A one-dimensional cluster ABC with contact forces

The real line holds one particle A of mass 1, one particle B of mass 5 and one particle C of mass 2. H = Σpᵢ²/2mᵢ + Σgᵢⱼδ(xᵢ − xⱼ) over three pairs (ħ = 1), where g(AB) = −3, g(AC) = 0 and g(BC) = −4. Is ABC stable, and where is the bottom E of its spectrum?

Decimal bounds, including those on the margin of stability, are rounded outwards (lower ones down, upper ones up). Percentages come from the printed bounds.

A pair of reduced mass μ has the cusp exp(−κ|x|), with κ = −μg: κ(AB) = 3 × 5/6 = 5/2, κ(AC) = 0 × 2/3 = 0 and κ(BC) = 4 × 10/7 = 40/7. So AB is bound at −½ × 5/2 × 3 = −15/4 and BC is bound at −½ × 40/7 × 4 = −80/7.

Hall–Post: the internal kinetic energy is the sum of the pairs' relative ones with weights (mᵢ + mⱼ)/8, and each weight divides that pair's energy. That gives E ≥ −(15/4)/(3/4) − (80/7)/(7/8) = −885/49 ≥ −18.0613.

Barta: E is at least the least Hψ/ψ of any positive ψ. The product ψ of the three cusps cancels every δ, and decays in each gap at the rate a = Σκ of the pairs spanning it. With vᵢ = −∂ᵢ ln ψ/mᵢ, the three orderings up to reflection have
ordering | a | v | Hψ/ψ = −Σ½mv² | probability
ABC | 5/2, 40/7 | −5/2, −9/14, 20/7 | −25/8 − 405/392 − 400/49 = −345/28 | 1/2
ACB | 5/2, 115/14 | −5/2, −20/7, 23/14 | −25/8 − 400/49 − 2645/392 = −505/28 | 8/23
BAC | 115/14, 40/7 | −23/14, 5/2, 20/7 | −2645/392 − 25/8 − 400/49 = −505/28 | 7/46
The least value, in ACB and BAC, proves E ≥ −505/28 ≥ −18.0358. The probabilities go as 1/Πa, and averaging gives E ≤ −425/28 ≤ −15.1785.

The v need not be a gradient. Squaring ∂ᵢ + mᵢvᵢ proves E ≥ −max Σ½mv² whenever the separation speeds of two neighbours, before and after their exchange, add up to at least −2g: 6 for AB, 0 for AC and 8 for BC. The optimum rounds to this, with v reversed and negated in mirror images.
ordering | v | Σ½mv²
ABC | −2.84, −0.7, 3.17 | 15.3067
ACB | −2.34, −2.61, 1.52 | 15.3259
BAC | −1.52, 2.34, 2.61 | 15.3259
In ABC, for instance, AB has 2.14 + 3.86 = 6 with BAC and BC has 3.87 + 4.13 = 8 with ACB. Hence E ≥ −15.3259.

For an upper bound, let the rate in a gap depend freely on the two groups that it separates: a = 2.6 for A–BC, 7.9 for B–AC and 6 for C–AB.
ordering | probability | v | Σ½mv² | contacts Σga
ABC | 0.4788 | −2.6, −0.68, 3 | 13.54 | −7.8 − 24 = −31.8
ACB | 0.3636 | −2.6, −2.65, 1.58 | 16.64 | −31.6
BAC | 0.1576 | −1.58, 1.9, 3 | 17.05 | −23.7
The unrounded entries give E ≤ −15.2318, and sums of 3, 8 and 24 such functions give −15.2475, −15.2635 and −15.2666 (0.60 s).

Against E ≤ −15.2666, relative gaps are 18% for Hall–Post, 18% for Barta and 0.33% for the unrounded v, whose bound is −15.3172 (7 ms). Uncertified, the optimum's multipliers (and the trial state) give probability 0.452 (0.469) to ABC, 0.378 (0.369) to ACB and 0.170 (0.162) to BAC, while ⟨δ⟩ is 2.57 (2.54) for AB, 1.77 (1.84) for AC and 5.73 (5.73) for BC.

Thresholds are −80/7 for A + BC, −15/4 for C + AB and 0 for B + AC. So ABC is stable, by at least 3.8380 and at most 3.8887, against A + BC.